Four spins coupled to two boson modes

X and Z are Pauli matrices, a string is a product of them, and a₁ and a₂ annihilate bosons. Enclose the lowest eigenvalue E₀ of
  (a) H = Z₂Z₃ − 2Z₃Z₄ − 2X₁ − 3X₂ − 3X₃ − 3X₄ + 2a₁†a₁ + (a₁ + a₁†)(Z₁ + 2Z₂ + 2Z₃ + Z₄) + 2a₂†a₂ + (a₂ + a₂†)(Z₁ + Z₃)
  (b) H = Z₂Z₃ − 2Z₃Z₄ − 2X₁ − 2X₂ − 3X₃ − 2X₄ + 4a₁†a₁ + (a₁ + a₁†)(Z₁ + Z₂ + 2Z₃ + Z₄) + a₂†a₂ + (a₂ + a₂†)(Z₁ + Z₃)
  (c) H = −2Z₂Z₃ + Z₃Z₄ − X₁ − 3X₂ − 3X₃ − 2X₄ + 4a₁†a₁ + (a₁ + a₁†)(2Z₁ + Z₂ + Z₃ + Z₄) + a₂†a₂ + (a₂ + a₂†)(2Z₁ + Z₃)

Bounds are rounded outwards (lower ones down, upper ones up). Percentages come from the rounded numbers as printed.

(a) A mode of frequency ω that couples to a spin operator Q has ωa†a + (a + a†)Q = ω(a + Q/ω)†(a + Q/ω) − Q²/ω. The first term is nonnegative, and is dropped. Here Q²/ω is
  (Z₁ + 2Z₂ + 2Z₃ + Z₄)²/2 = 5 + 2Z₁Z₂ + 2Z₁Z₃ + Z₁Z₄ + 4Z₂Z₃ + 2Z₂Z₄ + 2Z₃Z₄, for a₁
  (Z₁ + Z₃)²/2 = 1 + Z₁Z₃, for a₂
so H ≥ −6 + K, with K = −3Z₂Z₃ − 4Z₃Z₄ − 2X₁ − 3X₂ − 3X₃ − 3X₄ − 2Z₁Z₂ − 3Z₁Z₃ − Z₁Z₄ − 2Z₂Z₄. On any set of mutually anticommuting strings P, Σ⟨P⟩² ≤ 1, because the operator Σ⟨P⟩P has the mean Σ⟨P⟩² and squares to that same number. These inequalities can be added with weights. The weighted sets
  2 × {X₁, Z₁Z₂}
  1 × {X₁, Z₁Z₃}
  2 × {X₃, Z₁Z₃}
  3 × {Z₂Z₃, X₂}
  1 × {X₄, Z₁Z₄}
  1 × {X₂, Z₂Z₄}
  1 × {X₄, Z₂Z₄}
  2 × {Z₃Z₄, X₃}
  2 × {Z₃Z₄, X₄}
add up to 3⟨Z₂Z₃⟩² + 4⟨Z₃Z₄⟩² + 3⟨X₁⟩² + 4⟨X₂⟩² + 4⟨X₃⟩² + 4⟨X₄⟩² + 2⟨Z₁Z₂⟩² + 3⟨Z₁Z₃⟩² + ⟨Z₁Z₄⟩² + 2⟨Z₂Z₄⟩² ≤ 15. By Cauchy–Schwarz, with each squared coupling divided by its coefficient in that sum,
  ⟨K⟩² ≤ 15·(9/3 + 16/4 + 4/3 + 9/4 + 9/4 + 9/4 + 4/2 + 9/3 + 1 + 4/2) = 1385/4,
so E₀ ≥ −6 − √1385/2 ≥ −24.6078.

For an upper bound, give the spins (⟨Z⟩, ⟨X⟩) = (0.96, 0.28), (0.96, 0.28), (0.96, 0.28), (0.96, 0.28), so that ⟨Q⟩ is 5.76 for a₁ and 1.92 for a₂. A coherent state with a = −⟨Q⟩/ω adds −⟨Q⟩²/ω, and ⟨H⟩ = 0.96·0.96 − 2·0.96·0.96 − 2·0.28 − 3·0.28 − 3·0.28 − 3·0.28 − 0.5·33.1776 − 0.5·3.6864 = −22.4336.

Hence −24.6078 ≤ E₀ ≤ −22.4336, a gap of 9.7% of the trial energy's depth below the mean over all spin states with no bosons (at 0).

(b) Here Q²/ω is
  (Z₁ + Z₂ + 2Z₃ + Z₄)²/4 = 7/4 + (1/2)Z₁Z₂ + Z₁Z₃ + (1/2)Z₁Z₄ + Z₂Z₃ + (1/2)Z₂Z₄ + Z₃Z₄, for a₁
  (Z₁ + Z₃)²/1 = 2 + 2Z₁Z₃, for a₂
so H ≥ −15/4 + K, with K = −3Z₃Z₄ − 2X₁ − 2X₂ − 3X₃ − 2X₄ − (1/2)Z₁Z₂ − 3Z₁Z₃ − (1/2)Z₁Z₄ − (1/2)Z₂Z₄. The weighted sets
  2 × {X₂, Z₁Z₂}
  5 × {X₁, Z₁Z₃}
  3 × {X₃, Z₁Z₃}
  1 × {X₄, Z₁Z₄}
  2 × {X₂, Z₂Z₄}
  4 × {Z₃Z₄, X₃}
  4 × {Z₃Z₄, X₄}
add up to 8⟨Z₃Z₄⟩² + 5⟨X₁⟩² + 4⟨X₂⟩² + 7⟨X₃⟩² + 5⟨X₄⟩² + 2⟨Z₁Z₂⟩² + 8⟨Z₁Z₃⟩² + ⟨Z₁Z₄⟩² + 2⟨Z₂Z₄⟩² ≤ 21. By Cauchy–Schwarz,
  ⟨K⟩² ≤ 21·(9/8 + 4/5 + 4/4 + 9/7 + 4/5 + (1/4)/2 + 9/8 + (1/4)/1 + (1/4)/2) = 2787/20,
so E₀ ≥ −15.5547.

For an upper bound, give the spins (⟨Z⟩, ⟨X⟩) = (0.96, 0.28), (0.6, 0.8), (0.96, 0.28), (0.96, 0.28), so that ⟨Q⟩ is 4.44 for a₁ and 1.92 for a₂. Then ⟨H⟩ = 0.6·0.96 − 2·0.96·0.96 − 2·0.28 − 2·0.8 − 3·0.28 − 2·0.28 − 0.25·19.7136 − 3.6864 = −13.442.

Hence −15.5547 ≤ E₀ ≤ −13.442, a gap of 16% of the trial energy's depth below the mean over all spin states with no bosons (at 0).

(c) Here Q²/ω is
  (2Z₁ + Z₂ + Z₃ + Z₄)²/4 = 7/4 + Z₁Z₂ + Z₁Z₃ + Z₁Z₄ + (1/2)Z₂Z₃ + (1/2)Z₂Z₄ + (1/2)Z₃Z₄, for a₁
  (2Z₁ + Z₃)²/1 = 5 + 4Z₁Z₃, for a₂
so H ≥ −27/4 + K, with K = −(5/2)Z₂Z₃ + (1/2)Z₃Z₄ − X₁ − 3X₂ − 3X₃ − 2X₄ − Z₁Z₂ − 5Z₁Z₃ − Z₁Z₄ − (1/2)Z₂Z₄. The weighted sets
  2 × {X₂, Z₁Z₂}
  2 × {X₁, Z₁Z₃}
  7 × {X₃, Z₁Z₃}
  5 × {Z₂Z₃, X₂}
  2 × {X₄, Z₁Z₄}
  1 × {X₄, Z₂Z₄}
  1 × {Z₃Z₄, X₄}
add up to 5⟨Z₂Z₃⟩² + ⟨Z₃Z₄⟩² + 2⟨X₁⟩² + 7⟨X₂⟩² + 7⟨X₃⟩² + 4⟨X₄⟩² + 2⟨Z₁Z₂⟩² + 9⟨Z₁Z₃⟩² + 2⟨Z₁Z₄⟩² + ⟨Z₂Z₄⟩² ≤ 20. By Cauchy–Schwarz,
  ⟨K⟩² ≤ 20·((25/4)/5 + (1/4)/1 + 1/2 + 9/7 + 9/7 + 4/4 + 1/2 + 25/9 + 1/2 + (1/4)/1) = 12095/63,
so E₀ ≥ −20.6059.

For an upper bound, give the spins (⟨Z⟩, ⟨X⟩) = (−1, 0), (−0.8, 0.6), (−0.96, 0.28), (−0.6, 0.8), so that ⟨Q⟩ is −4.36 for a₁ and −2.96 for a₂. Then ⟨H⟩ = −2·(−0.8)·(−0.96) + (−0.96)·(−0.6) − 3·0.6 − 3·0.28 − 2·0.8 − 0.25·19.0096 − 8.7616 = −18.714.

Hence −20.6059 ≤ E₀ ≤ −18.714, a gap of 10% of the trial energy's depth below the mean over all spin states with no bosons (at 0).